Keeping one direction of a positive remainder for a linear rotor in an axial field

(a) A linear rotor has H = L² + V with V = −cos θ + cos²θ, in units of its rotational constant. E₀ is its lowest energy. Compare V with a solvable potential, then improve that bound by the Cauchy–Schwarz inequality.
(b) As in (a), with V = −cos θ + 2 cos²θ.
(c) As in (a), with V = −cos θ + 4 cos²θ.

Bounds are rounded outwards (lower ones down, upper ones up). Percentages come from the rounded numbers as printed.

(a) The ground state has no node, so work among functions of θ alone. Here ∇²ψ = ψ″ + ψ′ cot θ, with weight sin θ. With c = cos θ ∈ [−1, 1], V = c² − c.

Without V, H₀ has the levels n(n + 1), with φ = 1 at energy e₀ = 0 and a gap Δ = 2 above it. The remainder P = V + 1/4 is nonnegative,
  V + 1/4 = c² − c + 1/4 = (c − 1/2)² ≥ 0
and dropping it gives E₀ ≥ −1/4.

Keep instead P ≥ |Pφ⟩⟨Pφ|/⟨P⟩ and H₀ ≥ e₀ + Δ(1 − |φ⟩⟨φ|). Their sum exceeds e₀ by at least the lower eigenvalue δ of a 2 × 2 matrix on the span of φ and Pφ, with trace Δ + ⟨P²⟩/⟨P⟩ and determinant Δ⟨P⟩. Averaging over the normalized measure, ⟨cⁿ⁺²⟩/⟨cⁿ⟩ = (n + 1)/(n + 3) and odd moments vanish, so ⟨c²⟩ = 1/3 and ⟨c⁴⟩ = 1/5. Then
  ⟨P⟩ = ⟨c² − c + 1/4⟩ = 1/3 + 1/4 = 7/12
  ⟨P²⟩ = ⟨c⁴ − 2c³ + 3c²/2 − c/2 + 1/16⟩ = 1/5 + 1/2 + 1/16 = 61/80
  trace = 2 + (61/80)/(7/12) = 463/140 and determinant = 7/6
so E₀ ≥ −1/4 + δ = −1/4 + 463/280 − √((463/280)² − 7/6) > 0.151. From above, φ itself gives E₀ ≤ −1/4 + 7/12 = 1/3 < 0.334.

Take ψ = 1 + c/4 − c²/4, so that ψ′ = (c/2 − 1/4) sin θ. With ⟨c⁶⟩ = 1/7 as well,
  norm = ⟨c⁴/16 − c³/8 − 7c²/16 + c/2 + 1⟩ = 1/80 − 7/48 + 1 = 13/15
  kinetic = ⟨−c⁴/4 + c³/4 + 3c²/16 − c/4 + 1/16⟩ = −1/20 + 1/16 + 1/16 = 3/40
  potential = ⟨c⁶/16 − 3c⁵/16 − 5c⁴/16 + 15c³/16 + c²/2 − c⟩ = 1/112 − 1/16 + 1/6 = 19/168
and E₀ ≤ (3/40 + 19/168)/(13/15) = 79/364 < 0.218.

So 0.151 ≤ E₀ ≤ 0.218, a gap of 15% of the zero-point energy (0.440). Numerically (uncertified) E₀ ≈ 0.1897. On the same scale the lower bounds −0.250 and 0.151 miss it by 100% and 8.8%, and the upper bounds 0.334 and 0.218 by 33% and 6.4%. The projection recovers 91% of what dropping P lost.

(b) With c = cos θ ∈ [−1, 1], V = 2c² − c.

Without V, H₀ has the levels n(n + 1), with φ = 1 at energy e₀ = 0 and a gap Δ = 2 above it. The remainder P = V + 1/8 is nonnegative,
  V + 1/8 = 2c² − c + 1/8 = 2(c − 1/4)² ≥ 0
and dropping it gives E₀ ≥ −1/8.

Averaging over the normalized measure, ⟨cⁿ⁺²⟩/⟨cⁿ⟩ = (n + 1)/(n + 3) and odd moments vanish, so ⟨c²⟩ = 1/3 and ⟨c⁴⟩ = 1/5. Then
  ⟨P⟩ = ⟨2c² − c + 1/8⟩ = 2/3 + 1/8 = 19/24
  ⟨P²⟩ = ⟨4c⁴ − 4c³ + 3c²/2 − c/4 + 1/64⟩ = 4/5 + 1/2 + 1/64 = 421/320
  trace = 2 + (421/320)/(19/24) = 2783/760 and determinant = 19/12
so E₀ ≥ −1/8 + δ = −1/8 + 2783/1520 − √((2783/1520)² − 19/12) > 0.375. From above, φ itself gives E₀ ≤ −1/8 + 19/24 = 2/3 < 0.667.

Take ψ = 1 + c/3 − c²/6, so that ψ′ = (c/3 − 1/3) sin θ. With ⟨c⁶⟩ = 1/7 as well,
  norm = ⟨c⁴/36 − c³/9 − 2c²/9 + 2c/3 + 1⟩ = 1/180 − 2/27 + 1 = 503/540
  kinetic = ⟨−c⁴/9 + 2c³/9 − 2c/9 + 1/9⟩ = −1/45 + 1/9 = 4/45
  potential = ⟨c⁶/18 − c⁵/4 − c⁴/3 + 14c³/9 + 4c²/3 − c⟩ = 1/126 − 1/15 + 4/9 = 27/70
and E₀ ≤ (4/45 + 27/70)/(503/540) = 1794/3521 < 0.510.

So 0.375 ≤ E₀ ≤ 0.510, a gap of 21% of the zero-point energy (0.630). Numerically (uncertified) E₀ ≈ 0.5047. On the same scale the lower bounds −0.125 and 0.375 miss it by 100% and 21%, and the upper bounds 0.667 and 0.510 by 26% and 0.84%. The projection recovers 79% of what dropping P lost.

(c) With c = cos θ ∈ [−1, 1], V = 4c² − c.

Without V, H₀ has the levels n(n + 1), with φ = 1 at energy e₀ = 0 and a gap Δ = 2 above it. The remainder P = V + 1/8 is nonnegative,
  V + 1/8 = 4c² − c + 1/8 = 2(c − 1/4)² + 2c² ≥ 0
and dropping it gives E₀ ≥ −1/8.

Averaging over the normalized measure, ⟨cⁿ⁺²⟩/⟨cⁿ⟩ = (n + 1)/(n + 3) and odd moments vanish, so ⟨c²⟩ = 1/3 and ⟨c⁴⟩ = 1/5. Then
  ⟨P⟩ = ⟨4c² − c + 1/8⟩ = 4/3 + 1/8 = 35/24
  ⟨P²⟩ = ⟨16c⁴ − 8c³ + 2c² − c/4 + 1/64⟩ = 16/5 + 2/3 + 1/64 = 3727/960
  trace = 2 + (3727/960)/(35/24) = 6527/1400 and determinant = 35/12
so E₀ ≥ −1/8 + δ = −1/8 + 6527/2800 − √((6527/2800)² − 35/12) > 0.619. From above, φ itself gives E₀ ≤ −1/8 + 35/24 = 4/3 < 1.334.

Take ψ = 1 + c/4 − c²/2, so that ψ′ = (c − 1/4) sin θ. With ⟨c⁶⟩ = 1/7 as well,
  norm = ⟨c⁴/4 − c³/4 − 15c²/16 + c/2 + 1⟩ = 1/20 − 5/16 + 1 = 59/80
  kinetic = ⟨−c⁴ + c³/2 + 15c²/16 − c/2 + 1/16⟩ = −1/5 + 5/16 + 1/16 = 7/40
  potential = ⟨c⁶ − 5c⁵/4 − 7c⁴/2 + 47c³/16 + 7c²/2 − c⟩ = 1/7 − 7/10 + 7/6 = 64/105
and E₀ ≤ (7/40 + 64/105)/(59/80) = 1318/1239 < 1.064.

So 0.619 ≤ E₀ ≤ 1.064, a gap of 40% of the zero-point energy (1.12). Numerically (uncertified) E₀ ≈ 1.0533. On the same scale the lower bounds −0.125 and 0.619 miss it by 105% and 39%, and the upper bounds 1.334 and 1.064 by 25% and 0.96%. The projection recovers 63% of what dropping P lost.